The bottom of a frustrated band on an infinite sawtooth chain

The operator cᵢ† puts a particle on site i. H is the sum of h over all shifts of the site numbers by multiples of 2. Enclose the lowest one-particle energy E₀ for
  (a) h = (c₁†c₂ − c₁†c₃ − c₂†c₃ + h.c.) + 2c₁†c₁
  (b) h = (−c₁†c₂ + 2c₁†c₃ − 2c₂†c₃ + h.c.) − c₁†c₁ − c₂†c₂
  (c) h = (−c₁†c₂ + 2c₁†c₃ − 2c₂†c₃ + h.c.) − c₁†c₁ + 2c₂†c₂
  (d) h = (2c₁†c₂ − 2c₁†c₃ − c₂†c₃ + h.c.) − c₁†c₁

Bounds are rounded outwards (lower ones down, upper ones up). Percentages come from the rounded numbers as printed.

(a) For amplitudes that gain a phase z = exp(ik) per cell, H becomes
  [2 − z − z⁻¹, 1 − z⁻¹]
  [1 − z, 0]
Making every hopping negative can only lower E₀, as replacing ψ by |ψ| shows. The least ratio Hψ/ψ of any positive ψ is then a lower bound (Barta). With all hoppings negative and z = 1, (1, 1) goes to (−2, −2), so E₀ ≥ −2.

With the true signs, and x = cos k in [−1, 1], the leading minors of H + 0.9 are
  −2x + 2.9 ≥ 0.9, least at x = 1
  0.2x + 0.61 ≥ 0.41, least at x = −1
The last is never negative and the others are positive, so by Sylvester's criterion E₀ ≥ −0.9. But det(H + 0.8) = 0.4x + 0.24 is −0.16 at x = −1, so a level lies below −0.8.

Hence −0.9 ≤ E₀ ≤ −0.8, a gap of 5.6% of the upper bound's depth below the spectrum's mean (at 1). Numerically (uncertified) E₀ ≈ −0.8284, so the lower bound has 72% of the slack.

(b) Now H(z) is
  [−1 + 2z + 2z⁻¹, −1 − 2z⁻¹]
  [−1 − 2z, −1]
With all hoppings negative and z = 1, (9, 5) goes to (−60, −32), so E₀ ≥ −20/3 ≥ −6.67.

With the true signs, the leading minors of H + 5.3 are
  4x + 4.3 ≥ 0.3, least at x = −1
  13.2x + 13.49 ≥ 0.29, least at x = −1
So E₀ ≥ −5.3. But det(H + 5.2) = 12.8x + 12.64 is −0.16 at x = −1, so a level lies below −5.2.

Hence −5.3 ≤ E₀ ≤ −5.2, a gap of 2.4% of the upper bound's depth below the spectrum's mean (at −1). Numerically E₀ ≈ −5.2361, so the lower bound has 64% of the slack.

(c) Now H(z) is
  [−1 + 2z + 2z⁻¹, −1 − 2z⁻¹]
  [−1 − 2z, 2]
With all hoppings negative and z = 1, (8, 3) goes to (−49, −18), so E₀ ≥ −49/8 ≥ −6.13.

With the true signs, the leading minors of H + 5.2 are
  4x + 4.2 ≥ 0.2, least at x = −1
  24.8x + 25.24 ≥ 0.44, least at x = −1
So E₀ ≥ −5.2. But det(H + 5.1) = 24.4x + 24.11 is −0.29 at x = −1, so a level lies below −5.1.

Hence −5.2 ≤ E₀ ≤ −5.1, a gap of 1.8% of the upper bound's depth below the spectrum's mean (at 1/2). Numerically E₀ ≈ −5.1401, so the lower bound has 60% of the slack.

(d) Now H(z) is
  [−1 − 2z − 2z⁻¹, 2 − z⁻¹]
  [2 − z, 0]
With all hoppings negative and z = 1, (2, 1) goes to (−13, −6), so E₀ ≥ −13/2 = −6.5.

With the true signs, the leading minors of H + 5.2 are
  −4x + 4.2 ≥ 0.2, least at x = 1
  −16.8x + 16.84 ≥ 0.04, least at x = 1
So E₀ ≥ −5.2. But det(H + 5.1) = −16.4x + 15.91 is −0.49 at x = 1, so a level lies below −5.1.

Hence −5.2 ≤ E₀ ≤ −5.1, a gap of 2.2% of the upper bound's depth below the spectrum's mean (at −1/2). Numerically E₀ ≈ −5.1926, so the upper bound has 93% of the slack.